Casimir bounds for Fe₇ as a sulfide-bridged vertex-sharing double cubane

All 7 sites are Fe²⁺ (s = 2). H = Σ J Sᵢ·Sⱼ over 12 bonds (model values, cm⁻¹):
J = 150 on 1–4, 2–4, 3–4, 4–5, 4–6, 4–7
J = 100 on 1–2, 1–3, 2–3, 5–6, 5–7, 6–7
Bound E₀, the lowest of its 78,125 energies, by splitting H into solvable pieces.

Bounds are rounded outwards (lower ones down, upper ones up). Gaps, the slack and its shares come from the printed numbers.

If H is a sum of pieces, E₀ is at least the sum of their lowest eigenvalues. S(A) sums the spins on the sites A, so S(A)² = Σ s(s+1) + 2Σ Sᵢ·Sⱼ. Two such spins of sizes a and b, coupled to c (written a ⊗ b → c), have S(A)·S(B) = [c(c+1) − a(a+1) − b(b+1)]/2. Images are under the 72 symmetries generated by (2 3), (6 7), (5 6), (1 2) and (1 5)(2 6)(3 7).

Minimizing each bond, E₀ ≥ −6×100×2×(2 + 1) − 6×150×2×(2 + 1) = −9000. That would need S₄·S(1,2,3,5,6,7) = −6×6 = −36, below its minimum −26.

A star is a site with some of its neighbours. A linear program shares the couplings among stars:
  100 S₄·S(1,2,3,5,6,7) ≥ −100×2×(12 + 1) = −2600
  50 S₁·S(2,3,4) ≥ −50×2×(6 + 1) = −700; likewise S₂·S(1,3,4), S₃·S(1,2,4), S₅·S(4,6,7), S₆·S(4,5,7) and S₇·S(4,5,6)
Pairs in several pieces get their full J: 2×50 = 100 on 1–2; 100 + 50 = 150 on 1–4 (and pairs equivalent by symmetry). So E₀ ≥ −2600 − 6×700 = −6800. No weights do better: ⟨Sᵢ·Sⱼ⟩ = −29/6 on 1–2, 1–3, 2–3, 5–6, 5–7, 6–7; −13/3 on 1–4, 2–4, 3–4, 4–5, 4–6, 4–7 obeys all such inequalities at this energy. But it makes S(1,2,3,4)² = 24 + 2×(−3×29/6 − 3×13/3) = −31, below its minimum 0.

Adding triangles and tetrahedra:
  50 S₄·S(1,2,3,5,6,7) ≥ −50×2×(12 + 1) = −1300
  50 S(1,2,3,4)² ≥ 0; likewise S(4,5,6,7)²
Pairs in several pieces get their full J: 100 + 50 = 150 on 1–4 (and pairs equivalent by symmetry). Subtract the squares' s(s+1) terms, 400×6 = 2400. So E₀ ≥ −1300 − 2400 = −3700. Bicliques such as S(1,2)·S(3,4) gain nothing.

S(A)², S(B)² and S(A)·S(B) commute, so mixed pieces are solvable too, bonded or not:
  150 S₄·S(1,2,3,5,6,7) + (350/13) S(1,2,3,5,6,7)² is least at 2 ⊗ 5 → 3: 150×(−12) + (350/13)×30 = −12900/13
  −(700/13) S(1,2,3)·S(5,6,7) + (300/13) S(1,2,3)² + (300/13) S(5,6,7)² is least at 6 ⊗ 6 → 12: −(700/13)×36 + (300/13)×42 + (300/13)×42 = 0
Pairs in several pieces get their full J: 700/13 + 600/13 = 100 on 1–2; 700/13 − 700/13 = 0 on 1–5. Subtract the squares' s(s+1) terms, 300×6 = 1800. So E₀ ≥ −12900/13 − 1800 = −36300/13.

Any state's mean energy bounds E₀ from above. A collinear state with 2, 4, 5 down frustrates 1–3, 2–4, 4–5, 6–7 and gives −4×600 − 4×400 + 2×400 + 2×600 = −2000. In a coupled state Sᵢ acts as gᵢS(A) (projection theorem), with g = 1 at first. Joining A to B adds the energy K times the product S(A)·S(B), where K = Σ J gᵢgⱼ over the bonds between them:
  Align S(1,6) to 4: g = 1/2.
  S₅ with S₇, 2 ⊗ 2 → 0: product (0 − 6 − 6)/2 = −6, K = 100, energy −600.
  S₂ with S₃, 2 ⊗ 2 → 0: product (0 − 6 − 6)/2 = −6, K = 100, energy −600.
  S(1,6) with S₄, 4 ⊗ 2 → 2: product (6 − 20 − 6)/2 = −10, K = 2×150×(1/2) = 150, energy −1500.
So E₀ ≤ −2×600 − 1500 = −2700, with S = 2 carried by S(1,4,6).

method | certified E₀ | relative gap to −2700.0
12 bonds | ≥ −9000.0 | 233%
+ 81 stars | ≥ −6800.0 | 152%
+ 10 triangles and tetrahedra | ≥ −3700.0 | 37%
+ 6 bicliques | ≥ −3700.0 | 37%
2 pieces as above | ≥ −2792.4 | 3.4%
SDP, ⟨O†O⟩ ≥ 0 for O linear in the spins (3 moments, <0.1 s) | ≥ −3150.1 | 17%
SDP, O quadratic (19 moments, <0.1 s) | ≥ −2747.9 | 1.8%
collinear | ≤ −2000.0 | 26%
coupled | ≤ −2700.0 | 0
diagonalization (blocks ≤ 1260, 2 s) | −2700.01 to −2699.99 | <0.001%

Uncertified ⟨Sᵢ·Sⱼ⟩, averaged over images, in one of the degenerate ground states (coupled state in brackets): −2.00 (−2.00) on 1–2, −1.67 (−1.67) on 1–4. The last split's slack, −2700 + 2792.4 = 92.4, divides among its pieces by how far their means in that state (from unrounded correlations) exceed their minima:
piece | mean | minimum | share with images
−(700/13) S(1,2,3)·S(5,6,7) + (300/13) S(1,2,3)² + (300/13) S(5,6,7)² | 61.5 | 0 | 67%
150 S₄·S(1,2,3,5,6,7) + (350/13) S(1,2,3,5,6,7)² | −961.5 | −12900/13 | 33%